Raising a lower bound a few operators at a time: two N–H σ bonds and one lone pair of the molecule C=C=NON with its N5–H8 and N5–H9 bonds stretched to 1.40 Å

The molecule C₂H₄N₂O (SMILES C=C=NON, with its heavy atoms numbered from the left), with its N5–H8 and N5–H9 bonds stretched from 1.02 to 1.40 Å. We keep 6 electrons in 5 localized RHF/6-31G* orbitals, and freeze the other 32. Filled in the mean field: 1 = σ(N5–H8), 2 = σ(N5–H9), 3 = sp(N5). Empty: 4 = σ*(N5–H8), 5 = σ*(N5–H9).

Let a_p and b_p remove an up and a down electron from orbital p, and E_pq = a_p†a_q + b_p†b_q. Then H = Σ h_pq E_pq + ½ Σ (pq|rs) (E_pq E_rs − δ_qr E_ps) is defined by these rounded integrals, with h_pq = h_qp and (pq|rs) = (qp|rs) = (rs|pq). Any others are set to zero. That can drop small repulsion integrals. With that and the rounding, this H is only a model of the active space. Energies are in millihartree.
h11 = −3009, h22 = −3009, h33 = −3279, h44 = −2404, h55 = −2404, h12 = −189, h13 = −204, h14 = −552, h15 = 2, h23 = −204, h24 = 2, h25 = −552, h34 = −25, h35 = −25, h45 = 52
(11|11) = 628, (11|22) = 416, (11|33) = 478, (11|44) = 582, (11|55) = 391, (22|22) = 628, (22|33) = 478, (22|44) = 391, (22|55) = 582, (33|33) = 789, (33|44) = 469, (33|55) = 469, (44|44) = 592, (44|55) = 373, (55|55) = 592
(12|12) = 24, (13|13) = 30, (14|14) = 176, (15|15) = 19, (23|23) = 30, (24|24) = 19, (25|25) = 176, (34|34) = 35, (35|35) = 35, (45|45) = 17
(11|12) = 31, (11|13) = 38, (11|14) = 52, (11|15) = −7, (11|23) = −6, (11|24) = 30, (11|25) = 117, (11|34) = 37, (11|35) = −17, (11|45) = −4, (22|12) = 31, (22|13) = −6, (22|14) = 117, (22|15) = 30, (22|23) = 38, (22|24) = −7, (22|25) = 52, (22|34) = −17, (22|35) = 37, (22|45) = −4, (33|13) = 16, (33|14) = 156, (33|15) = −23, (33|23) = 16, (33|24) = −23, (33|25) = 156, (33|34) = −8, (33|35) = −8, (33|45) = −45, (44|12) = 16, (44|13) = 26, (44|14) = 9, (44|15) = −13, (44|24) = 23, (44|25) = 113, (44|34) = 29, (44|35) = −11, (44|45) = −9, (55|12) = 16, (55|14) = 113, (55|15) = 23, (55|23) = 26, (55|24) = −13, (55|25) = 9, (55|34) = −11, (55|35) = 29, (55|45) = −9
(12|14) = 22, (12|15) = 16, (12|24) = 16, (12|25) = 22, (12|45) = 12, (13|14) = 12, (13|15) = −6, (13|23) = −10, (13|24) = 5, (13|25) = 4, (13|34) = 30, (13|35) = −14, (14|15) = 7, (14|23) = 4, (14|24) = −9, (14|25) = 61, (14|45) = −15, (15|23) = 5, (15|24) = 10, (15|25) = −9, (15|35) = 9, (15|45) = 15, (23|24) = −6, (23|25) = 12, (23|34) = −14, (23|35) = 30, (24|25) = 7, (24|34) = 9, (24|45) = 15, (25|45) = −15, (34|35) = −17

E₀ is the lowest energy of this finite-basis H for 6 electrons with total spin 0. ⟨H⟩ is linear in the moments γ_pq = ⟨E_pq⟩ and Γ(pq|rs) = ⟨E_pq E_rs⟩ − δ_qr γ_ps, the spin-free one- and two-electron reduced density matrices (RDMs). As H is real, we can take the state to be real, with γ_pq = γ_qp and Γ(pq|rs) = Γ(rs|pq) = Γ(qp|sr). Minimizing ⟨H⟩ over all values of the moments that meet a chosen set of necessary conditions is a semidefinite program, and gives a lower bound (the variational 2-RDM method, or bootstrap).

Our operators are the excitations E_pq, the triplet excitations M_pq = √6 b_p†a_q, the singlet pairs S_pq = b_q a_p + b_p a_q, the triplet pairs T_pq = √6 a_q a_p, the hole pairs S† and T†, and c_p = √2 a_p and c†. The square roots only clear fractions. Averaging a state over all directions of its spin leaves γ and Γ unchanged, so we always do so, for trial states too. Then γ and Γ determine the averages of our operators' products. Normal ordering gives
⟨E_pq†E_rs⟩ = δ_pr γ_qs + Γ(qp|rs)
⟨M_pq†M_rs⟩ = 3δ_pr γ_qs − Γ(qp|rs) − 2Γ(qs|rp)
⟨S_pq†S_rs⟩ = Γ(pr|qs) + Γ(ps|qr)
For holes, add 2δ_pq w_rs + 2δ_rs w_pq − δ_ps w_rq − δ_rq w_ps to each Γ(pq|rs), where w = δ − γ.

The N-representability conditions that we impose are:
- Sum rules, two for the number of electrons and one for the total spin: Σ γ_pp = 6, Σ_r Γ(pq|rr) = 5γ_pq and Σ_r Γ(pr|rq) = −γ_pq.
- Box bounds: 0 ≤ γ_pp ≤ 2, 0 ≤ Γ(pp|qq) ≤ 4, and any other γ is within ±1 and Γ within ±2.
- ⟨A†A⟩ ≥ 0 for each single operator A above.
- The square O†O has ⟨O†O⟩ ≥ 0 for every real combination O of the operators in a chosen basis, so that their moment matrix ⟨A†B⟩ is positive semidefinite. It has a block for each type of operator, and the constant 1 counts as type E. Complete blocks give the P (S, T), Q (S†, T†) and G (E, M) conditions.

This H is small enough to diagonalize, so we do that first. To make a trial state, we take the main kets of the exact lowest state, and optimize and round their amplitudes. This trial state, which we don't normalize, gives an upper bound. In its kets, pq creates the singlet pair a_p†b_q† + a_q†b_p†, and pp creates a_p†b_p†.
ψ = 200|11 22 33⟩ − 34|11 33 55⟩ − 34|22 33 44⟩ + 6|33 44 55⟩ − 5|11 22 44⟩ − 5|11 22 55⟩ − 5|11 23 55⟩ − 5|13 22 44⟩ − 4|14 25 33⟩ + 3|11 22 45⟩ − 3|12 33 44⟩ + 3|12 33 45⟩ − 3|12 33 55⟩ + 2|11 22 34⟩ + 2|11 22 35⟩ − 2|11 24 33⟩ − 2|11 25 33⟩ − 2|11 33 44⟩ − 2|11 33 45⟩ − 2|14 22 33⟩ − 2|15 22 33⟩ − 2|22 33 45⟩ − 2|22 33 55⟩ + |15 33 44⟩ + |24 33 55⟩
Its energy is U ≈ −11299.047, and its correlation energy, counted from its first ket, is 70. The orbitals hold 1.94, 1.94, 1.99, 0.07 and 0.07 electrons, each rounded separately. By the gap we mean U minus the lower bound, and by a gain or loss a rise or fall of the lower bound. We also solve with complete blocks beforehand, and use that bound and E₀ to judge our progress and decide when to stop.

We start with the operators that act on a single orbital:
Complete blocks: c, c†
Block E: 1, E11, E22, E33, E44, E55
Block M: M11, M22, M33, M44, M55
Block S: S11, S22, S33, S44, S55
Block S†: S11†, S22†, S33†, S44†, S55†
The bound is then −18781.

At each step we look for single operators or small groups that would rule out the current minimizer, and shortlist them, mainly by cheap estimates that use ψ. We try each candidate by solving again, and keep the one that raises the bound most per operator. Those that we show or work through are picked afterwards: the winner, and a sample that favours large gains and violations. Choices are made before rounding, and ties or very near ties are broken arbitrarily. Gains, losses and computed bounds follow from the rounded gaps, so a very small gain or loss shows as zero. Moments, matrix entries, weights and other diagnostics are each rounded from unrounded values, so they can disagree in the last digits, or show as zero when small. Numbers are computed in floating point unless they are called proved. Proved bounds are rounded outwards, and the windows between them come from the printed numbers, as do percentages. By the minimizer we mean the optimal moments, taken near their analytic centre if they aren't unique.

In tables, O combines the new operators, and perhaps some already in the basis, so that its square has a negative average at the minimizer.

Steps 1 to 10, showing only what we keep:
step | gap | add | O | ⟨O†O⟩ | in ψ | gain
1 | 7482 | S14 | S14 − 0.7 S44 + 0.7 S55 | −11 | 0.1 | 987
2 | 6495 | S25 | S14 + S25 | −7.8 | 0.02 | 1081
3 | 5414 | S12 | S12 + 0.8 S14 − 0.8 S55 | −11 | 1.8 | 635
4 | 4779 | S15 | S15 − 0.7 S44 + 0.7 S55 | −11 | 0.1 | 464
5 | 4315 | S24 | S24 + 0.7 S15 + 0.7 S25 | −11 | 0.1 | 577
6 | 3738 | S45 | S45 + 0.7 S12 + 0.6 S11 | −10 | 2.1 | 399
7 | 3339 | E34 | E34 + 0.7 E11 − 0.7 E33 | −5.8 | 0.06 | 404
8 | 2935 | E35 | E35 − 0.8 E33 + 0.7 E22 | −6.4 | 0.11 | 401
9 | 2534 | E31, E32 | E31 − E32 + E44 | −10 | 0.2 | 598
10 | 1936 | E14, E25 | E14 + E25 + 0.9 E31 | −11 | 0.2 | 684

The dual solution is a certificate: it writes ⟨H⟩ as the bound plus nonnegative terms, such as weighted squares. A term's slack is its value in ψ, so the slacks add up to the gap and show where the bound, or ψ, falls short. In a tight certificate, an operator's square can therefore have a large weight only if the operator nearly annihilates ψ. A certificate's split into squares isn't unique, so squares that we quote in different places can come from different splits.

Step 11. The gap is 1252. We try 50 candidates, and show 15.
(a) The minimizer has Γ(13|23) = 0.64 (0.00 in ψ; coefficient −20 in ⟨H⟩, counting every term with this moment) and Γ(11|12) = −0.64 (0.00 in ψ; coefficient 62 in ⟨H⟩). For A = S12†, B = S11† and C = S33†,
⟨A†A⟩ = 2 − γ11 − γ22 + Γ(11|22) + Γ(12|21) = 0.00
⟨A†B⟩ = −2γ12 + 2Γ(11|12) = −1.01, ⟨B†B⟩ = 4 − 4γ11 + 2Γ(11|11) = 0.31
⟨A†C⟩ = 2Γ(13|23) = 1.28, ⟨B†C⟩ = 2Γ(13|13) = 0.32, ⟨C†C⟩ = 4 − 4γ33 + 2Γ(33|33) = 0.50
So O = A + 0.7B − 0.7C has ⟨O†O⟩ = −3.1, against 0.05 in ψ.
Adding S12† gains 105.
(b) The minimizer has Γ(13|15) = 2 (0.00 in ψ; coefficient −12 in ⟨H⟩), γ11 = 1.85, γ55 = 0.38, Γ(13|31) = −1.54 and Γ(15|51) = −0.25. For O = E15 − E31,
⟨O†O⟩ = [γ55 + Γ(15|51)] + [γ11 + Γ(13|31)] − 2Γ(13|15) = 0.13 + 0.31 − 4.00 = −3.56, against 0.01 in ψ.
Adding E15 would constrain Γ(15|33), Γ(15|53), Γ(13|15), Γ(15|22) and Γ(15|23), whose box-bound terms have slack 79 + 36 + 24 + 24 + 20 = 183. It gains 180.
(c) The minimizer has Γ(14|32) = −2 (0.00 in ψ; coefficient 8 in ⟨H⟩), Γ(14|25) = −2 (−0.11 in ψ; coefficient 122 in ⟨H⟩), γ22 = 1.85, Γ(14|41) = −0.22, Γ(23|25) = −0.01, Γ(23|32) = −1.54 and Γ(25|52) = −0.22. For O = E41 + 0.9 E25 + 0.9 E32,
⟨O†O⟩ = [γ11 + Γ(14|41)] + 0.81[γ55 + Γ(25|52)] + 0.81[γ22 + Γ(23|32)] + 1.8Γ(14|25) + 1.8Γ(14|32) + 1.62Γ(23|25) = 1.63 + 0.13 + 0.25 − 3.60 − 3.60 − 0.02 = −5.21, against 1.8 in ψ.
Adding E41 would constrain Γ(14|25), Γ(13|41) and Γ(14|32), whose box-bound terms have slack 193 + 48 + 16 = 257. It gains 253.
Gains from other candidates: E15, E24 and E42 → 627; E24 → 180; E43 → 15; E51 → 158; E52 → 253; M23, M31 and M32 → 202; M31 and M32 → 167; M34 → 84; M35 → 84; M53 → 71; S13 → 118; S35† → 28.
We keep E41, which moves an electron from σ(N5–H8) to σ*(N5–H8). The new certificate has E41 in the square of E25 + 0.8 E14 + 0.57 E41 + 2.49 + …, with weight 90, and its cross terms with E41 supply 102 of the coefficient 122 of Γ(14|25) in ⟨H⟩.

Step 12. The gap is 999. We try 52 candidates, and show 8.
Terms with most slack, taking at most one from each block: 46(2 − Γ(33|45)) has 92; 45(2 − Γ(12|33)) has 88.
The off-diagonal moments that lower the minimizer's energy most, relative to ψ, are Γ(33|45) = 2 (0.01 in ψ; coefficient −90 in ⟨H⟩), Γ(11|24) = −2 (−0.04 in ψ; coefficient 60 in ⟨H⟩), Γ(15|22) = −2 (−0.04 in ψ; coefficient 60 in ⟨H⟩) and γ14 = 0.09 (−0.01 in ψ; coefficient −1104 in ⟨H⟩).
The minimizer has Γ(13|23) = 0.68 (0.00 in ψ; coefficient −20 in ⟨H⟩) and Γ(33|33) = 1.34 (1.99 in ψ). For A = S12† and B = S33†,
⟨A†A⟩ = 2 − γ11 − γ22 + Γ(11|22) + Γ(12|21) = 0
⟨A†B⟩ = 2Γ(13|23) = 1.37, ⟨B†B⟩ = 4 − 4γ33 + 2Γ(33|33) = 0.33
So O = A − 0.9B has ⟨O†O⟩ = −2.2, against 0.02 in ψ.
Adding S12† gains 108.
Other candidates:
add | O | ⟨O†O⟩ | in ψ | gain
E12 | E12 − E32 | −3.3 | 0.09 | 153
E15, E24, E51 | E32 + 0.9 E15 − 0.9 E24 + 0.4 E51 | −12 | 0.3 | 563
E42 | E31 + E42 + 0.9 E34 | −5.7 | 1.9 | 156
E51 | E32 + E51 + 0.9 E35 | −5.8 | 1.9 | 150
M35 | M22 − 0.9 M35 | −7.7 | 0.03 | 84
S23 | S44 + 0.9 S23 | −5.7 | 1.7 | 121
S24† | S24† + 0.9 S11† | −1.2 | 0.13 | 16
We keep E15, E24 and E51. The new certificate has E51 in the square of E35 + 0.86 E22 + 0.39 E51 − 1.43 + …, with weight 23, and its cross terms with E51 supply 15 of the coefficient 60 of Γ(15|22) in ⟨H⟩.

Step 13. The gap is 436. We try 50 candidates, and show 11.
Terms with most slack: the square of S33 + 0.97 S25 + 0.8 S14 − 0.77 S15 + … with weight 14 has 64; 24(2 + Γ(23|52)) has 48; 18(2 + Γ(24|34)) has 36.
(a) The minimizer has Γ(33|45) = 2 (0.01 in ψ; coefficient −90 in ⟨H⟩), Γ(35|54) = −1.15 (0.00 in ψ; coefficient 0 in ⟨H⟩), γ33 = 1.61, γ35 = −0.25, γ55 = 0.46, Γ(33|33) = 1.39, Γ(33|35) = 0.14, Γ(35|53) = −0.09 and Γ(45|54) = −0.38. For O = E45 + 0.6 E35 − 0.4 E33,
⟨O†O⟩ = [γ55 + Γ(45|54)] + 0.36[γ55 + Γ(35|53)] + 0.16[γ33 + Γ(33|33)] + 1.2Γ(35|54) − 0.8Γ(33|45) − 0.48[γ35 + Γ(33|35)] = 0.08 + 0.13 + 0.48 − 1.38 − 1.60 + 0.05 = −2.24, against 0.68 in ψ.
Adding E45 would constrain Γ(33|45), whose box-bound term has slack 35. It gains 116.
(b) The minimizer has Γ(23|52) = −2 (−0.02 in ψ; coefficient 24 in ⟨H⟩), γ22 = 1.66, Γ(22|22) = 1.60, Γ(22|35) = −0.41 and Γ(33|55) = 0.42. For O = M22 − M35,
⟨O†O⟩ = [3γ22 − 3Γ(22|22)] + [3γ55 − 2Γ(33|55) − Γ(35|53)] + 2[Γ(22|35) + 2Γ(23|52)] = 0.18 + 0.63 − 8.82 = −8.01, against 0.03 in ψ.
Adding M35 would constrain Γ(23|52), whose box-bound term has slack 48. It gains 54.
(c) The minimizer has Γ(13|41) = −0.57 (−0.02 in ψ; coefficient 24 in ⟨H⟩), Γ(11|34) = −0.42 (0.04 in ψ; coefficient 74 in ⟨H⟩), Γ(11|33) = 3.02 (3.86 in ψ), Γ(11|44) = 0.58, Γ(13|31) = −1.48, Γ(14|34) = 0.15, Γ(14|41) = −0.21, Γ(14|44) = 0.13 and Γ(44|44) = 0.18. For O = S14 + 0.6 S13 − 0.6 S44,
⟨O†O⟩ = [Γ(11|44) + Γ(14|41)] + 0.36[Γ(11|33) + Γ(13|31)] + 0.72Γ(44|44) + 1.2[Γ(11|34) + Γ(13|41)] − 2.4Γ(14|44) − 1.44Γ(14|34) = 0.37 + 0.55 + 0.13 − 1.19 − 0.31 − 0.22 = −0.67, against 0.70 in ψ.
Adding S13 gains 9.
Gains from other candidates: E13 → 76; E21 → 68; E43 → 59; E52 → 93; M14 → 3; S23 → 98; T34 and T35 → 55; T23† and T25† → 47.
We keep E45, which moves an electron from σ*(N5–H9) to σ*(N5–H8). Since E45 takes an electron from the nearly empty σ*(N5–H9), it nearly annihilates ψ, and its square averages to only 0.065 there. The new certificate has E45 in the square of E22 − 0.94 E25 + 0.86 E45 − 0.33 E41 − 3.56 + …, with weight 51, and its cross terms with E45 supply −29 of the coefficient −30 of Γ(14|45) in ⟨H⟩.

Step 14. The gap is 320. We try 49 candidates, and show 8.
Slack in each block or other part of the certificate, leaving out any that rounds to zero: box bounds 120, E 60, M 1, S 100, S† 23, c† 16.
Terms with most slack: the square of S15 + 0.91 S45 − 0.85 S25 + 0.72 S24 + … with weight 17 has 49; 18(2 + Γ(24|34)) has 36.
Off the diagonal, the energy is lowered most by γ14 = 0.12 (−0.01 in ψ; coefficient −1104 in ⟨H⟩), γ12 = 0.17 (0.01 in ψ; coefficient −378 in ⟨H⟩), Γ(11|34) = −0.75 (0.04 in ψ; coefficient 74 in ⟨H⟩) and γ23 = 0.14 (0.01 in ψ; coefficient −408 in ⟨H⟩).
The minimizer has Γ(12|33) = 1.70 (0.02 in ψ; coefficient 0 in ⟨H⟩), γ11 = 1.84, γ33 = 1.74, Γ(11|22) = 3.18, Γ(12|21) = −1.64, Γ(13|32) = −0.01 and Γ(33|33) = 1.55. For O = M33 + 0.9 M21,
⟨O†O⟩ = [3γ33 − 3Γ(33|33)] + 0.81[3γ11 − 2Γ(11|22) − Γ(12|21)] − 1.8[Γ(12|33) + 2Γ(13|32)] = 0.57 + 0.65 − 3.02 = −1.80, against 0.15 in ψ.
Adding M21 gains 10.
Other candidates:
add | O | ⟨O†O⟩ | in ψ | gain
E12 | E12 − 0.7 E33 + 0.5 E22 | −2.2 | 0.26 | 61
E13 | E13 + E24 | −3.6 | 0.07 | 77
E23 | E23 + E25 | −3.9 | 0.13 | 78
M35 | M22 − M35 | −8.5 | 0.03 | 52
M43 | M22 + 0.4 M43 | −1.1 | 0.94 | 17
S23 | S44 + 0.9 S23 | −5.8 | 1.7 | 93
T23†, T25† | T23† − T25† | −4.3 | <0.01 | 50
We keep S23, which takes a singlet pair from σ(N5–H9) and sp(N5). The new certificate has S23 in the square of S25 − 0.66 S24 + 0.38 S44 + 0.22 S23 + …, with weight 55, and its cross terms with S23 supply all of the coefficient 24 of Γ(23|52) in ⟨H⟩.

If a square averages to −v at the minimizer, forcing it up to zero should raise the bound by about kv²/2, where k is its stiffness. A new operator often gains more than that, since it allows other squares too. One extra solve gives the stiffness of every square: 1/k = gᵀ(∇²Φ)⁻¹g, where g is the gradient of that average with respect to the independent moments, and Φ = −μ Σ log det is the interior-point solver's barrier, summed over the blocks and scalar inequalities, at the central path's point with μ = gap/200. These estimates can be a poor guide, so we leave them out at steps where box bounds account for much of the gap.

Step 15. The gap is 226.9. We try 47 candidates, and show 13.
Terms with most slack: the square of S15 + 0.95 S45 + 0.83 S24 − 0.78 S25 + … with weight 17 has 50; the square of E25 − 0.73 E22 − 0.64 E55 + 2.35 + … with weight 104 has 29.
(a) The minimizer has Γ(12|53) = 2 (0.00 in ψ; coefficient 0 in ⟨H⟩), γ22 = 1.71, γ55 = 0.37, Γ(12|21) = −1.65 and Γ(35|53) = −0.25. For O = E12 − E35,
⟨O†O⟩ = [γ22 + Γ(12|21)] + [γ55 + Γ(35|53)] − 2Γ(12|53) = 0.06 + 0.12 − 4.00 = −3.82, against 0.06 in ψ.
Adding E12 would give the enlarged matrix the lowest eigenvalue −3.0, whose eigenvector's square has stiffness 29, which suggests a gain of 131. It gains 79.2.
(b) The minimizer has Γ(13|42) = −2 (0.00 in ψ; coefficient 10 in ⟨H⟩), γ33 = 1.78, γ44 = 0.30, Γ(13|31) = −1.64 and Γ(24|42) = −0.15. For O = E13 + E24,
⟨O†O⟩ = [γ33 + Γ(13|31)] + [γ44 + Γ(24|42)] + 2Γ(13|42) = 0.14 + 0.15 − 4.00 = −3.71, against 0.07 in ψ.
Adding E13 would give eigenvalue −2.9 and stiffness 36, so we expect 151. It gains 62.5.
Gains from other candidates: E53 → 7.5; M13, M23 and M24 → 46.2; M24 → 3.1; S34 → 1.4; S13† → 0.0; S14† → 16.0; S23† → 1.8; S34† → 7.1; S35† → 2.4; T14†, T15† and T23† → 35.8; T15† and T23† → 15.4.
We keep E12, which moves an electron from σ(N5–H9) to σ(N5–H8). Since E12 puts an electron into the nearly full σ(N5–H8), it nearly annihilates ψ, and its square averages to only 0.063 there. The new certificate has E12 in the square of E12 + 0.51 E22 + 0.49 E11 − 2.03 + …, with weight 53, and its cross terms with E12 supply −162 of the coefficient −378 of γ12 in ⟨H⟩.

Step 16. The gap is 147.7. We try 47 candidates, and show 9.
(a) The minimizer has Γ(23|52) = −0.56 (−0.02 in ψ; coefficient 24 in ⟨H⟩), Γ(25|25) = −0.58 (−0.33 in ψ; coefficient 176 in ⟨H⟩), γ22 = 1.79 (1.94 in ψ), γ55 = 0.31, Γ(23|25) = −0.09, Γ(23|32) = −1.63 and Γ(25|52) = −0.09. For O = E32 + 0.9 E25 + 0.6 E52,
⟨O†O⟩ = [γ22 + Γ(23|32)] + 0.81[γ55 + Γ(25|52)] + 0.36[γ22 + Γ(25|52)] + 1.8Γ(23|25) + 1.2Γ(23|52) + 1.08Γ(25|25) = 0.16 + 0.18 + 0.61 − 0.16 − 0.67 − 0.63 = −0.51, against 0.39 in ψ.
Adding E52 would give eigenvalue −0.43 and stiffness 79, so we expect 7.3. It gains 44.0.
(b) The minimizer has Γ(13|41) = −0.34 (−0.02 in ψ; coefficient 24 in ⟨H⟩) and Γ(11|34) = −0.27 (0.04 in ψ; coefficient 74 in ⟨H⟩). For A = S14, B = S13, C = S55 and D = S33,
⟨A†A⟩ = Γ(11|44) + Γ(14|41) = 0.15
⟨A†B⟩ = Γ(11|34) + Γ(13|41) = −0.61, ⟨B†B⟩ = Γ(11|33) + Γ(13|31) = 1.76
⟨A†C⟩ = 2Γ(15|45) = 0.11, ⟨B†C⟩ = 2Γ(15|35) = −0.54, ⟨C†C⟩ = 2Γ(55|55) = 0.49
⟨A†D⟩ = 2Γ(13|43) = −0.60, ⟨B†D⟩ = 2Γ(13|33) = −0.02, ⟨C†D⟩ = 2Γ(35|35) = −0.70, ⟨D†D⟩ = 2Γ(33|33) = 3.54
So O = A + 0.4B + 0.4C + 0.2D has ⟨O†O⟩ = −0.28, against 0.50 in ψ.
Adding S13 would give eigenvalue −0.38 and stiffness 4.6, so we expect 0.3. It gains 5.7.
Gains from other candidates: E13 → 38.1; E23 → 31.6; M34 → 9.7; M35 → 5.3; M43 → 5.1; S34 → 4.8; S25† → 20.1.
We keep E52, which moves an electron from σ(N5–H9) to σ*(N5–H9). To see why E25 and E52 go together, note that E25|11 33 55⟩ = E52|11 22 33⟩. These kets have amplitudes −34 and 200 in ψ, so they cancel in E25 + 0.17 E52. Its square averages to 0.0082 in ψ, against 0.064 for E25 alone. The new certificate has E52 in the square of E25 + 0.65 E14 + 0.32 E52 + 1.4 + …, with weight 131, and its cross terms with E52 supply 84 of the coefficient 176 of Γ(25|25) in ⟨H⟩.

Step 17. The gap is 103.7. We try 45 candidates, and show 6.
Slack by part: E 35, S 58, S† 3, c† 8.
Terms with most slack: the square of S14 + 0.88 S25 + 0.63 S33 − 0.52 S45 + … with weight 25 has 45; the square of E14 + 0.89 E25 + 0.88 E12 + 0.5 E41 + … with weight 48 has 14.
Off the diagonal, the energy is lowered most by γ14 = 0.03 (−0.01 in ψ; coefficient −1104 in ⟨H⟩), γ23 = 0.12 (0.01 in ψ; coefficient −408 in ⟨H⟩), Γ(11|34) = −0.31 (0.04 in ψ; coefficient 74 in ⟨H⟩) and γ13 = 0.06 (0.01 in ψ; coefficient −408 in ⟨H⟩).
add | lowest eigenvector of the enlarged matrix | eigenvalue −v | eigenvector's square in ψ | k | kv²/2 | gain
E13 | 0.7 E13 − 0.4 E32 + 0.4 E14 + 0.3 E24 + … | −1.0 | 0.04 | 63 | 32 | 38.3
E23 | 0.7 E23 − 0.5 E31 − 0.4 E24 + 0.2 E35 + … | −0.83 | 0.044 | 49 | 17 | 33.2
M14 | 0.6 M14 − 0.6 M33 + 0.5 M44 + 0.3 M11 + … | −0.13 | 0.063 | 40 | 0.3 | 0.4
M34 | 0.7 M34 − 0.5 M11 + 0.5 M22 + 0.3 M33 + … | −1.3 | 0.01 | 11 | 9.3 | 10.8
S25† | 0.7 S25† + 0.6 S33† + 0.3 S11† + 0.1 S44† + … | −0.55 | 0.026 | 130 | 20 | 15.1
T13†, T14†, T23† | 0.8 T14† − 0.5 T13† − 0.4 T23† | −0.57 | 0.003 | 56 | 9.1 | 10.6
We keep E13, which moves an electron from sp(N5) to σ(N5–H8).

Step 18. The gap is 65.4. We try 46 candidates, and show 7.
Slack by part: E 25, S 31, S† 3, c† 6.
Terms with most slack: the square of S25 − 0.46 S45 − 0.44 S24 + 0.31 S33 + … with weight 55 has 21; the square of E14 + 0.89 E25 + 0.81 E12 − 1.27 + … with weight 52 has 9; the square of c3† + 0.99 c2† + 0.76 c1† − 0.03 c5† + … with weight 94 has 6.
Off the diagonal, the energy is lowered most by γ23 = 0.07 (0.01 in ψ; coefficient −408 in ⟨H⟩), γ13 = 0.06 (0.01 in ψ; coefficient −408 in ⟨H⟩), Γ(14|14) = −0.44 (−0.33 in ψ; coefficient 176 in ⟨H⟩) and Γ(23|53) = −0.30 (0.00 in ψ; coefficient 60 in ⟨H⟩).
add | eigenvector | −v | in ψ | k | kv²/2 | gain
E21 | 0.7 E21 + 0.5 E14 + 0.3 E25 + 0.3 E31 + … | −0.26 | 0.023 | 31 | 1.0 | 13.4
E23 | 0.7 E23 + 0.5 E35 − 0.4 E34 + 0.3 E25 + … | −0.35 | 0.035 | 130 | 8.0 | 16.8
E53 | 0.6 E35 + 0.5 E15 + 0.4 E32 + 0.3 E53 + … | −0.15 | 0.14 | 75 | 0.8 | 8.0
E54 | 0.7 E54 − 0.7 E34 − 0.2 E14 − 0.09 E33 + … | −0.25 | 0.036 | 35 | 1.1 | 4.4
M25 | 0.5 M25 + 0.5 M44 − 0.5 M33 − 0.4 M11 + … | −0.11 | 0.060 | 55 | 0.3 | 1.2
S35 | 0.7 S55 + 0.6 S35 − 0.2 S25 + 0.2 S45 + … | −0.22 | 0.033 | 58 | 1.4 | 3.2
S25† | 0.7 S25† + 0.7 S33† + 0.2 S11† + 0.08 S44† + … | −0.57 | 0.025 | 110 | 18 | 12.4
We keep E23, which moves an electron from sp(N5) to σ(N5–H9).

Step 19. The gap is 48.6. We try 45 candidates, and show 12.
(a) The minimizer has Γ(34|35) = 0.25 (0.03 in ψ; coefficient −34 in ⟨H⟩) and Γ(33|33) = 1.85 (1.99 in ψ). For A = S33†, B = S22† and C = S45†,
⟨A†A⟩ = 4 − 4γ33 + 2Γ(33|33) = 0.06
⟨A†B⟩ = 2Γ(23|23) = 0.08, ⟨B†B⟩ = 4 − 4γ22 + 2Γ(22|22) = 0.18
⟨A†C⟩ = 2Γ(34|35) = 0.50, ⟨B†C⟩ = 2Γ(24|25) = −0.37, ⟨C†C⟩ = 2 − γ44 − γ55 + Γ(44|55) + Γ(45|54) = 1.84
So O = A − 0.6B − 0.4C has ⟨O†O⟩ = −0.25, against 0.27 in ψ.
Adding S45† would give eigenvalue −0.20 and stiffness 180, so we expect 3.6. It gains 3.4.
(b) The minimizer has Γ(12|25) = −0.08 (0.02 in ψ; coefficient 44 in ⟨H⟩), Γ(15|22) = −0.18 (−0.04 in ψ; coefficient 60 in ⟨H⟩), γ22 = 1.90 (1.94 in ψ), γ55 = 0.15, Γ(11|55) = 0.14, Γ(15|51) = −0.08 and Γ(22|22) = 1.89. For O = M22 − 0.7 M15,
⟨O†O⟩ = [3γ22 − 3Γ(22|22)] + 0.49[3γ55 − 2Γ(11|55) − Γ(15|51)] + 1.4[2Γ(12|25) + Γ(15|22)] = 0.03 + 0.12 − 0.48 = −0.33, against 0.022 in ψ.
Adding M15 would give eigenvalue −0.31 and stiffness 42, so we expect 2.0. It gains 3.2.
(c) The minimizer has Γ(12|14) = −0.19 (0.00 in ψ; coefficient 44 in ⟨H⟩), γ11 = 1.88, γ44 = 0.16, Γ(12|21) = −1.84 and Γ(14|41) = −0.04. For O = E21 + 0.8 E14,
⟨O†O⟩ = [γ11 + Γ(12|21)] + 0.64[γ44 + Γ(14|41)] + 1.6Γ(12|14) = 0.040 + 0.077 − 0.304 = −0.187, against 0.10 in ψ.
Adding E21 would give eigenvalue −0.27 and stiffness 91, so we expect 3.3. It gains 15.1.
Gains from other candidates: E53 → 5.1; M13 → 3.4; M24 → 1.3; M31 → 0.8; M42 → 0.1; S34 → 3.1; S35 → 4.6; S12† → 0.5; S24† → 4.1.
We keep E21, which moves an electron from σ(N5–H8) to σ(N5–H9).

Step 20. The gap is 33.5. We try 44 candidates.
Slack by part: single operators 0.7, E 20.6, M 0.5, S 9.7, S† 2.0.
Terms with most slack: the square of S45 − 0.54 S44 − 0.33 S55 − 0.2 S33 + … with weight 43 has 6; the square of E22 + 0.93 E55 − 0.77 E25 − 3.41 + … with weight 106 has 4.5; the square of S33† + 0.86 S22† + 0.59 S11† + 0.28 S55† + … with weight 21 has 1.8.
Off the diagonal, the energy is lowered most by Γ(25|25) = −0.41 (−0.33 in ψ; coefficient 176 in ⟨H⟩), γ23 = 0.043 (0.009 in ψ; coefficient −408 in ⟨H⟩) and Γ(14|14) = −0.40 (−0.33 in ψ; coefficient 176 in ⟨H⟩).
As a check, we then solve for each operator not yet in block E, with these gains: E42 → 3.2; E43 → 5.3; E53 → 4.5; E54 → 2.8.
And for each not yet in block M: M12 → 0.0; M13 → 1.6; M14 → 0.1; M15 → 0.1; M21 → 0.2; M23 → 1.0; M24 → 0.0; M25 → 0.3; M31 → 0.4; M32 → 0.2; M34 → 0.9; M35 → 0.7; M41 → 0.0; M42 → 0.3; M43 → 0.1; M45 → 1.5; M51 → 0.0; M52 → 0.0; M53 → 0.1; M54 → 1.2.
And for each not yet in block S: S13 → 1.1; S34 → 2.7; S35 → 1.7.
And for each not yet in block S†: S12† → 0.1; S13† → 1.1; S14† → 2.2; S15† → 0.1; S23† → 2.3; S24† → 0.6; S25† → 3.0; S34† → 0.9; S35† → 0.8; S45† → 4.2.
The best of these is also the best of our candidates. We keep E43, which moves an electron from sp(N5) to σ*(N5–H8).

Step 21. The gap is 28.24. We try 42 candidates, and show 9.
add | eigenvector | −v | in ψ | k | kv²/2 | gain
E42 | 0.6 E25 + 0.5 E15 − 0.3 E14 + 0.1 E42 + … | −0.030 | 0.035 | 3300 | 1.5 | 3.09
E53 | 0.6 E34 − 0.5 E35 − 0.4 E15 − 0.1 E53 + … | −0.036 | 0.043 | 110 | 0.07 | 3.05
M13 | 0.7 M11 − 0.5 M13 − 0.3 M55 − 0.2 M22 + … | −0.094 | 0.046 | 140 | 0.62 | 1.15
M35 | 0.7 M35 − 0.5 M55 + 0.4 M11 − 0.3 M44 + … | −0.17 | 0.008 | 42 | 0.61 | 0.78
M53 | 0.6 M11 − 0.5 M44 − 0.5 M55 + 0.04 M53 + … | −0.0089 | 0.020 | 240 | 0.01 | 0.06
S34 | 0.6 S34 + 0.5 S44 + 0.3 S45 − 0.3 S14 + … | −0.12 | 0.046 | 1.3 | 0.01 | 2.44
S35 | 0.7 S55 + 0.5 S35 − 0.4 S25 − 0.2 S15 + … | −0.082 | 0.025 | 140 | 0.47 | 1.19
S23† | 0.7 S23† + 0.6 S22† + 0.3 S11† + 0.3 S33† + … | −0.083 | 0.017 | 420 | 1.4 | 2.10
S45† | 0.7 S33† − 0.6 S22† − 0.2 S45† − 0.2 S11† + … | −0.11 | 0.071 | 280 | 1.7 | 2.22
We keep E42, which moves an electron from σ(N5–H9) to σ*(N5–H8).

Step 22. The gap is 25.15. We try 41 candidates, and show 12.
(a) The minimizer has Γ(35|55) = −0.063 (0.00 in ψ; coefficient 58 in ⟨H⟩), Γ(55|55) = 0.101 (0.06 in ψ), Γ(33|55) = 0.18 (0.12 in ψ), γ55 = 0.131 and Γ(35|53) = −0.06. For O = M35 − M55,
⟨O†O⟩ = [3γ55 − 2Γ(33|55) − Γ(35|53)] + [3γ55 − 3Γ(55|55)] + 6Γ(35|55) = 0.09 + 0.09 − 0.38 = −0.20, against 0.017 in ψ.
Adding M35 would give eigenvalue −0.17 and stiffness 49, so we expect 0.71. It gains 0.95.
(b) The minimizer has Γ(34|44) = −0.047 (0.00 in ψ; coefficient 58 in ⟨H⟩), Γ(44|44) = 0.089 (0.060 in ψ), γ44 = 0.100, Γ(33|44) = 0.13 and Γ(34|43) = −0.07. For O = M44 − 0.8 M34,
⟨O†O⟩ = [3γ44 − 3Γ(44|44)] + 0.64[3γ44 − 2Γ(33|44) − Γ(34|43)] + 4.8Γ(34|44) = 0.033 + 0.070 − 0.226 = −0.123, against 0.015 in ψ.
Adding M34 would give eigenvalue −0.11 and stiffness 78, so we expect 0.47. It gains 0.66.
(c) The minimizer has Γ(34|35) = 0.21 (0.03 in ψ; coefficient −34 in ⟨H⟩). For A = E34, B = E35, C = E53 and D = E43,
⟨A†A⟩ = γ44 + Γ(34|43) = 0.033
⟨A†B⟩ = γ45 + Γ(34|53) = 0.012, ⟨B†B⟩ = γ55 + Γ(35|53) = 0.073
⟨A†C⟩ = Γ(34|35) = 0.205, ⟨B†C⟩ = Γ(35|35) = −0.144, ⟨C†C⟩ = γ33 + Γ(35|53) = 1.89
⟨A†D⟩ = Γ(34|34) = −0.087, ⟨B†D⟩ = Γ(34|35) = 0.21, ⟨C†D⟩ = Γ(34|53) = −0.01, ⟨D†D⟩ = γ33 + Γ(34|43) = 1.88
So O = A − 0.6B − 0.16C + 0.1D has ⟨O†O⟩ = −0.023, against 0.044 in ψ.
Adding E53 would give eigenvalue −0.042 and stiffness 230, so we expect 0.20. It gains 3.86.
Gains from other candidates: M14 → 0.02; M23, M34 and M35 → 2.66; M25 → 0.01; M45 → 0.28; S35 → 1.38; S13† → 2.30; S23† → 1.96; S25† → 2.39; S25†, S35† and S45† → 5.14.
We keep E53, which moves an electron from sp(N5) to σ*(N5–H9).

Step 23. The gap is 21.29. We try 39 candidates, and show 8.
Slack by part: single operators 0.6, E 17.3, M 0.3, S 2.1, S† 1.0.
Terms with most slack: the square of E22 + 0.75 E35 + 0.72 E25 − 3.09 + … with weight 53 has 4.3; the square of S44 + 0.85 S55 − 0.45 S45 − 0.31 S24 + … with weight 19 has 1.1.
Off the diagonal, the energy is lowered most by Γ(25|25) = −0.39 (−0.33 in ψ; coefficient 176 in ⟨H⟩), Γ(14|14) = −0.37 (−0.33 in ψ; coefficient 176 in ⟨H⟩) and γ23 = 0.029 (0.009 in ψ; coefficient −408 in ⟨H⟩).
add | eigenvector | −v | in ψ | k | kv²/2 | gain
E54 | 0.6 E54 + 0.3 E32 + 0.3 E31 − 0.3 E35 + … | −0.052 | 0.030 | 300 | 0.41 | 2.02
M13 | 0.7 M11 − 0.5 M13 − 0.3 M55 − 0.3 M22 + … | −0.061 | 0.037 | 200 | 0.37 | 0.68
M34 | 0.7 M34 − 0.6 M44 + 0.2 M22 + 0.2 M33 + … | −0.11 | 0.008 | 81 | 0.49 | 0.56
M34, M35 | 0.6 M35 + 0.5 M34 − 0.4 M44 − 0.3 M55 + … | −0.20 | 0.004 | 60 | 1.2 | 1.53
S35 | 0.7 S55 + 0.5 S35 − 0.3 S25 + 0.2 S45 + … | −0.074 | 0.026 | 170 | 0.47 | 0.96
S13† | 0.7 S13† + 0.6 S11† + 0.3 S33† + 0.3 S22† + … | −0.081 | 0.021 | 330 | 1.1 | 1.82
S23† | 0.7 S23† + 0.6 S22† + 0.3 S11† + 0.3 S33† + … | −0.071 | 0.014 | 530 | 1.3 | 1.85
S35† | 0.7 S33† − 0.6 S35† − 0.2 S22† + 0.2 S11† + … | −0.049 | 0.0047 | 530 | 0.64 | 1.15
We keep E54, which moves an electron from σ*(N5–H8) to σ*(N5–H9).

Step 24. The gap is 19.27. We try 40 candidates, and show 8.
add | eigenvector | −v | in ψ | k | kv²/2 | gain
M13, M31, M34 | 0.5 M34 + 0.4 M11 − 0.4 M13 − 0.4 M31 + … | −0.19 | 0.026 | 58 | 1.0 | 1.52
M34 | 0.7 M34 − 0.6 M44 + 0.3 M22 + 0.2 M33 + … | −0.10 | 0.008 | 74 | 0.37 | 0.45
M35 | 0.7 M35 − 0.6 M55 + 0.3 M11 + 0.2 M22 + … | −0.095 | 0.0078 | 72 | 0.32 | 0.40
S34 | 0.6 S44 + 0.6 S34 − 0.3 S14 + 0.3 S45 + … | −0.077 | 0.032 | 240 | 0.71 | 1.19
S35 | 0.6 S55 + 0.6 S35 − 0.3 S25 − 0.3 S15 + … | −0.069 | 0.030 | 240 | 0.57 | 1.01
S13† | 0.7 S13† + 0.5 S11† + 0.4 S22† + 0.3 S33† + … | −0.082 | 0.019 | 340 | 1.1 | 1.77
S23† | 0.7 S23† + 0.6 S22† + 0.3 S33† + 0.2 S11† + … | −0.063 | 0.012 | 570 | 1.1 | 1.54
T12†, T14† | T14† + 0.2 T12† | −0.0075 | 0.0050 | 6100 | 0.17 | 0.41
We keep S13†, which puts a singlet pair into σ(N5–H8) and sp(N5).

Step 25. The gap is 17.50. We try 38 candidates, and show 6.
add | eigenvector | −v | in ψ | k | kv²/2 | gain
M21 | 0.7 M22 − 0.4 M44 − 0.4 M11 − 0.3 M21 + … | −0.018 | 0.026 | 380 | 0.06 | 0.19
M23, M32, M35 | 0.6 M35 − 0.4 M55 − 0.4 M23 + 0.3 M22 + … | −0.18 | 0.023 | 65 | 1.1 | 1.69
M35 | 0.7 M35 − 0.6 M55 + 0.3 M11 + 0.2 M22 + … | −0.11 | 0.008 | 76 | 0.46 | 0.54
S23† | 0.7 S23† + 0.5 S22† + 0.4 S11† + 0.3 S33† + … | −0.068 | 0.013 | 580 | 1.3 | 2.28
S25† | 0.7 S25† + 0.6 S33† + 0.4 S11† + 0.1 S13† + … | −0.076 | 0.0066 | 540 | 1.6 | 2.10
T14†, T35† | 0.8 T14† − 0.6 T35† | −0.026 | 0.0042 | 670 | 0.23 | 0.43
We keep S23†, which puts a singlet pair into σ(N5–H9) and sp(N5).

Step 26. The gap is 15.22. We try 35 candidates, and show 9.
Slack by part: single operators 0.4, E 11.3, M 0.4, S 2.4, S† 0.7.
Off the diagonal, the energy is lowered most by Γ(14|14) = −0.37 (−0.33 in ψ; coefficient 176 in ⟨H⟩), Γ(25|25) = −0.37 (−0.33 in ψ; coefficient 176 in ⟨H⟩), γ12 = 0.020 (0.008 in ψ; coefficient −378 in ⟨H⟩) and γ13 = 0.019 (0.009 in ψ; coefficient −408 in ⟨H⟩).
add | eigenvector | −v | in ψ | k | kv²/2 | gain
M13 | 0.7 M11 − 0.5 M55 − 0.3 M22 − 0.2 M13 + … | −0.0093 | 0.013 | 1300 | 0.06 | 0.16
M14, M25, M41 | 0.8 M14 + 0.4 M25 + 0.2 M55 − 0.2 M33 + … | −0.067 | 0.047 | 440 | 1.0 | 1.60
M14, M25, M52 | 0.8 M25 + 0.4 M14 + 0.2 M44 − 0.2 M33 + … | −0.063 | 0.048 | 450 | 0.89 | 1.46
M34 | 0.7 M34 − 0.5 M44 + 0.4 M22 + 0.2 M11 + … | −0.067 | 0.0084 | 75 | 0.17 | 0.21
S34 | 0.7 S44 + 0.5 S34 + 0.4 S45 − 0.2 S24 + … | −0.032 | 0.022 | 340 | 0.17 | 0.46
S35 | 0.7 S55 + 0.5 S35 + 0.4 S45 − 0.2 S15 + … | −0.032 | 0.021 | 340 | 0.17 | 0.45
S14† | 0.7 S14† + 0.6 S33† + 0.4 S22† − 0.2 S13† + … | −0.065 | 0.0055 | 530 | 1.1 | 1.37
S25† | 0.7 S25† + 0.6 S33† + 0.4 S11† − 0.1 S23† + … | −0.064 | 0.0052 | 540 | 1.1 | 1.38
T14†, T25† | 0.7 T14† + 0.7 T25† | −0.036 | 0.0036 | 470 | 0.30 | 0.32
We keep S25†, which puts a singlet pair into σ(N5–H9) and σ*(N5–H9). The new certificate has S25† in the square of S33† + 0.76 S25† + 0.69 S13† + 0.14 S44† + …, with weight 20, and its cross terms with S25† supply 8.5 of the coefficient 30 of Γ(24|54) in ⟨H⟩.

Step 27. The gap is 13.84. We try 35 candidates, and show 6.
Terms with most slack: the square of E22 + 0.91 E11 + 0.68 E55 − 3.77 + … with weight 69 has 2.9; the square of S15 − 0.92 S24 + 0.62 S14 − 0.58 S44 + … with weight 13 has 1.3.
add | eigenvector | −v | in ψ | k | kv²/2 | gain
M14, M25, M41 | 0.8 M14 + 0.4 M25 + 0.3 M55 − 0.2 M41 + … | −0.065 | 0.051 | 430 | 0.91 | 1.36
S13 | 0.9 S44 − 0.3 S24 + 0.2 S15 − 0.07 S13 + … | −0.010 | 0.017 | 1900 | 0.10 | 0.21
S35 | 0.7 S55 + 0.5 S45 + 0.4 S35 + 0.2 S44 + … | −0.014 | 0.017 | 790 | 0.08 | 0.22
S14† | 0.7 S14† + 0.6 S33† + 0.4 S22† + 0.1 S23† + … | −0.064 | 0.0051 | 510 | 1.0 | 1.26
S35† | 0.7 S35† − 0.6 S11† + 0.3 S23† − 0.2 S33† + … | −0.015 | 0.0025 | 880 | 0.10 | 0.22
S45† | 0.8 S33† − 0.3 S11† − 0.3 S22† − 0.1 S45† + … | −0.035 | 0.017 | 830 | 0.51 | 0.68
We keep S14†, which puts a singlet pair into σ(N5–H8) and σ*(N5–H8). The new certificate has S14† in the square of S33† + 0.75 S14† + 0.69 S22† + 0.67 S23† + …, with weight 19, and its cross terms with S14† supply 56 of the coefficient 60 of Γ(13|43) in ⟨H⟩.

With 31 operators added, the bound is −11311.63 and the gap is 12.58. We stop here to keep the program small.

To judge what completing one block would gain, we can add up kv²/2 over the negative eigenvectors that it would have at the last minimizer:
block | lowest eigenvalue | Σ kv²/2 | gain
M | −0.23 | 4.5 | 6.81
S | −0.014 | 0.15 | 0.49
S† | −0.071 | 2.9 | 5.20
T | −0.018 | 0.07 | 0.14
T† | −0.057 | 1.6 | 3.20
Completing every block, which gives all of P, Q and G, would leave a gap of 3.15. Adding the T1 and T2 conditions as well, ⟨O†O + OO†⟩ ≥ 0 for every cubic O, would leave 0.731.

To see which of the first 18 choices still matter, we take each out of the final basis in turn:
operators | gain when added | loss if removed now
S14 | 987 | 0.70
S25 | 1081 | 0.66
S12 | 635 | 1.40
S15 | 464 | 0.83
S24 | 577 | 0.82
S45 | 399 | 1.85
E34 | 404 | 59.9
E35 | 401 | 60.4
E31, E32 | 598 | 48.4
E14, E25 | 684 | 229.1
E41 | 253 | 31.3
E15, E24, E51 | 563 | 167.6
E45 | 116 | 1.66
S23 | 93 | 0.23
E12 | 79.2 | 9.89
E52 | 44.0 | 30.7
E13 | 38.3 | 3.05
E23 | 16.8 | 3.13

Call an orbital full if it holds over 1.5 electrons in ψ, empty if under 0.5, and otherwise half-full. This is what the bound loses when a whole class of operators is taken out of the basis, leaving aside the constant and any linear operators:
block | takes electrons from | puts them into | operators | loss
E | full | full | 9 | 1340
E | empty | full | 6 | 499
E | full | empty | 6 | 223.4
E | empty | empty | 4 | 566
M | full | full | 3 | 0.83
M | empty | empty | 2 | 0.77
S | full, full | – | 5 | 2.77
S | empty, full | – | 4 | 2.19
S | empty, empty | – | 3 | 3.26
S† | – | full, full | 5 | 11.93
S† | – | empty, full | 2 | 2.64
S† | – | empty, empty | 2 | 7.59

A cheaper search takes the candidate with the highest score per operator at each step, without trying the others. Let −v be the lowest eigenvalue that the candidate's block would have at the minimizer, and s the average in ψ of that eigenvector's square. To offset the factors √6, we divide the violations in blocks M, T and T† by 3 before comparing them. From the same start, each score picks up to 13 operators, and stops sooner if it finds no candidate that fits. These are its picks, and the gap after each:
By the violation v: S14† → 6659; S25† → 5749; S12† → 4985; S15† → 4539; S24† → 3994; S13† → 3576; S34† → 3084; S35† → 2655; S23† → 2177; S45† → 1651; E15 → 1585; E32 → 1442; E35 → 1174.
By the relative violation v/(v + s): M34 → 7225; M35 → 6774; M15 → 6336; M24 → 5823; M31 → 5372; M32 → 4948; S34† → 4889; S35† → 4799; M12 → 4218; M14 → 3410; M25 → 2494; M21 → 2155; M13 → 1698.
By their product v²/(v + s): S14† → 6659; S25† → 5749; S12† → 4985; S15† → 4539; S24† → 3994; S13† → 3576; S34† → 3084; S35† → 2655; S23† → 2177; S45† → 1651; E15 → 1585; E24 → 1512; E13 → 1355.
The search above left 999 after 13 operators.

The sum-of-squares certificate for the conditions that we chose, rounded to rational numbers and verified in exact arithmetic, proves E₀ ≥ −11311.63. These are some of its main squares:
weight | operator | slack
275 | E25 − 0.37 E55 − 0.34 E22 + 0.92 + … | 0.9
259 | E14 − 0.38 E44 − 0.34 E11 + 0.77 + … | 0.9
165 | E11 + 0.83 E44 + 0.44 E31 − 2.84 + … | 1.9
129 | E22 + 0.85 E55 + 0.47 E32 − 1.99 + … | 1.3
55 | S11† + 0.36 S33† + 0.22 S13† + 0.2 S44† + … | 0.3
47 | S22† + 0.37 S33† + 0.31 S23† + 0.2 S14† + … | 0.2
The sum E22 + E55 counts the electrons in σ(N5–H9) and σ*(N5–H9) together, and that number fluctuates much less than its parts: its variance is 0.0065 in ψ, against 0.12 for E55 alone.

With the trial state, we have proved −11311.63 ≤ E₀ ≤ −11299.04, a window of 12.59, or 18% of ψ's correlation energy. Our earlier diagonalization gave E₀ ≈ −11299.73, so the lower bound is off by 11.90 and the upper by 0.69.